A sum of squares for six Pauli strings on two qubits

Each site has a spin ½ with Pauli matrices X, Y, Z, and a string is a product of these. Enclose the lowest eigenvalue E₀ of
  (a) H = Y₁ − X₁X₂ − 2Z₁X₂ + 2Y₁X₂ + 2Y₁Z₂ + 2X₁Y₂
  (b) H = 2Y₁ − 2X₁X₂ + 2Z₁X₂ − Y₁X₂ + Y₁Z₂ − 2X₁Y₂
  (c) H = Y₁ + X₁X₂ − Z₁X₂ − Y₁X₂ + Y₁Z₂ − 2X₁Y₂
  (d) H = −2Y₁ + 2X₁X₂ − 2Z₁X₂ − 2Y₁X₂ + Y₁Z₂ + 2X₁Y₂

Bounds are rounded outwards (lower ones down, upper ones up). Unless stated otherwise, percentages come from the rounded numbers as printed.

(a) Giving each term its own lowest eigenvalue, E₀ ≥ −10. The aim is to write the energy as a constant plus squares A†A, whose means cannot be negative. In A†A, two strings with real coefficients leave a cross term only if they commute, and a relative factor i reverses that. Take
  A₁ = 8Z₁X₂ + 8Y₁X₂ + (−4 − 10i)X₁ + 5X₂ − 4Z₂ − 4Y₂ − 2iY₁ + 8Z₁Z₂
    A₁†A₁ = 369 + 160Y₁X₂ − 72X₁X₂ − 160Z₁X₂ + 80Y₁ + 160Y₁Z₂ + 160X₁Y₂
Let W = A₁†A₁, and compare it with the energy term by term:
operator | coefficient in W | in 80H
Y₁ | 80 | 80
X₁X₂ | −72 | −80
Z₁X₂ | −160 | −160
Y₁X₂ | 160 | 160
Y₁Z₂ | 160 | 160
X₁Y₂ | 160 | 160
1 | 369 | 0
So 80H = W − 369 − 8X₁X₂. As ⟨W⟩ ≥ 0 and no string's mean exceeds 1 in size, E₀ ≥ (−369 − 8)/80 = −4.7125.

For an upper bound, take the state (unnormalized, with Z = 1 on ↑):
  7|↑↑⟩ + (2 − i)|↑↓⟩ − 3i|↓↑⟩ + (2 − 4i)|↓↓⟩ on sites 1 and 2, with ⟨Y₁⟩ = −54/83, ⟨X₁X₂⟩ = 34/83, ⟨X₁Y₂⟩ = −44/83, ⟨Y₁X₂⟩ = −68/83, ⟨Y₁Z₂⟩ = −30/83, ⟨Z₁X₂⟩ = 4/83
This gives ⟨H⟩ = −54/83 − 34/83 − 2·(4/83) + 2·(−68/83) + 2·(−30/83) + 2·(−44/83) = −380/83 ≤ −4.5783.

Hence −4.7125 ≤ E₀ ≤ −4.5783, a gap of 2.9% of the trial energy's depth below the spectrum's mean (at 0). Numerically (uncertified) E₀ ≈ −4.5968, so the lower bound has 86% of the slack.

(b) Term by term, E₀ ≥ −10. Take
  A₁ = 1 + (−2 + i)X₁X₂ + (1 + 2i)Y₁Z₂ + (2 + 2i)Z₂ + iY₁ − 2iX₁Y₂
    A₁†A₁ = 24 − 12X₁X₂ + 6Y₁Z₂ + 12Y₁ − 12X₁Y₂ + 12Z₁X₂
Let W = A₁†A₁:
operator | in W | in 6H
Y₁ | 12 | 12
X₁X₂ | −12 | −12
Z₁X₂ | 12 | 12
Y₁X₂ | 0 | −6
Y₁Z₂ | 6 | 6
X₁Y₂ | −12 | −12
1 | 24 | 0
So 6H = W − 24 − 6Y₁X₂. Thus E₀ ≥ (−24 − 6)/6 = −5.

For an upper bound, take the state:
  4|↑↑⟩ − 2|↑↓⟩ − i|↓↑⟩ + (2 + 3i)|↓↓⟩ on sites 1 and 2, with ⟨Y₁⟩ = −10/17, ⟨X₁X₂⟩ = 8/17, ⟨X₁Y₂⟩ = 10/17, ⟨Y₁X₂⟩ = 14/17, ⟨Y₁Z₂⟩ = 2/17, ⟨Z₁X₂⟩ = −5/17
This gives ⟨H⟩ = 2·(−10/17) − 2·(8/17) + 2·(−5/17) − 14/17 + 2/17 − 2·(10/17) = −78/17 ≤ −4.5882.

Hence −5 ≤ E₀ ≤ −4.5882, a gap of 9.0% of the trial energy's depth below the spectrum's mean (at 0). Numerically E₀ ≈ −4.6303, so the lower bound has 90% of the slack.

(c) Term by term, E₀ ≥ −7. Take
  A₁ = Z₂ + 2Y₂ + 3iY₁Z₂ + 3iX₁Y₂ − Z₁Y₂
    A₁†A₁ = 24 + 6Y₁ + 6X₁X₂ − 18Z₁X₂ − 12Y₁X₂ − 4Z₁
  A₂ = Z₁X₂ + 3iX₁ − 3Z₁Z₂
    A₂†A₂ = 19 − 6Y₁X₂ + 18Y₁Z₂
  A₃ = 3Y₁Z₂ + Y₂ − 9iY₁ − 3iX₁Y₂ + 10Z₁Y₂
    A₃†A₃ = 200 + 60X₁X₂ + 20Z₁ − 180X₁Y₂ + 60Y₁
Let W = 5A₁†A₁ + 5A₂†A₂ + A₃†A₃:
operator | in W | in 90H
Y₁ | 5·6 + 60 = 90 | 90
X₁X₂ | 5·6 + 60 = 90 | 90
Z₁X₂ | 5·(−18) = −90 | −90
Y₁X₂ | 5·(−12) + 5·(−6) = −90 | −90
Y₁Z₂ | 5·18 = 90 | 90
X₁Y₂ | −180 | −180
Z₁ | 5·(−4) + 20 = 0 | 0
1 | 5·24 + 5·19 + 200 = 415 | 0
So 90H = W − 415. As ⟨W⟩ ≥ 0, E₀ ≥ −83/18 ≥ −4.6112.

For an upper bound, take the state:
  5|↑↑⟩ + (2 + i)|↑↓⟩ − 4i|↓↑⟩ + (−1 + 4i)|↓↓⟩ on sites 1 and 2, with ⟨Y₁⟩ = −22/63, ⟨X₁X₂⟩ = −2/7, ⟨X₁Y₂⟩ = 8/9, ⟨Y₁X₂⟩ = 8/21, ⟨Y₁Z₂⟩ = −58/63, ⟨Z₁X₂⟩ = 52/63
This gives ⟨H⟩ = −22/63 − 2/7 − 52/63 − 8/21 − 58/63 − 2·(8/9) = −286/63 ≤ −4.5396.

Hence −4.6112 ≤ E₀ ≤ −4.5396, a gap of 1.6% of the trial energy's depth below the spectrum's mean (at 0). Numerically E₀ ≈ −4.5492, so the lower bound has 87% of the slack. Of the unrounded lower bound's slack in the ground state, in shares rounded to add up, the squares in turn hold 62%, 27%, 11%.

(d) Term by term, E₀ ≥ −11. Take
  A₁ = 3Y₁Z₂ − 4Z₂ + 3iX₁X₂ − 2iX₁Y₂ + 2iZ₁Y₂
    A₁†A₁ = 42 − 24Y₁ − 16Z₁X₂ + 16X₁X₂ + 24X₁Y₂ + 12Y₁Z₂
  A₂ = 3 − 3Y₁X₂ + iX₁ + iZ₁
    A₂†A₂ = 20 − 18Y₁X₂ − 6Z₁X₂ + 6X₁X₂
Let W = 3A₁†A₁ + 4A₂†A₂:
operator | in W | in 36H
Y₁ | 3·(−24) = −72 | −72
X₁X₂ | 3·16 + 4·6 = 72 | 72
Z₁X₂ | 3·(−16) + 4·(−6) = −72 | −72
Y₁X₂ | 4·(−18) = −72 | −72
Y₁Z₂ | 3·12 = 36 | 36
X₁Y₂ | 3·24 = 72 | 72
1 | 3·42 + 4·20 = 206 | 0
So 36H = W − 206. Thus E₀ ≥ −103/18 ≥ −5.7223.

For an upper bound, take the state:
  3|↑↑⟩ + 6|↑↓⟩ + (−2 + 4i)|↓↑⟩ + 2i|↓↓⟩ on sites 1 and 2, with ⟨Y₁⟩ = 16/23, ⟨X₁X₂⟩ = −8/23, ⟨X₁Y₂⟩ = −12/23, ⟨Y₁X₂⟩ = 20/23, ⟨Y₁Z₂⟩ = 0, ⟨Z₁X₂⟩ = 20/69
This gives ⟨H⟩ = −2·(16/23) + 2·(−8/23) − 2·(20/69) − 2·(20/23) + 2·(−12/23) = −376/69 ≤ −5.4492.

Hence −5.7223 ≤ E₀ ≤ −5.4492, a gap of 5.0% of the trial energy's depth below the spectrum's mean (at 0). Numerically E₀ ≈ −5.4760, so the lower bound has 90% of the slack. The squares hold 87%, 13%.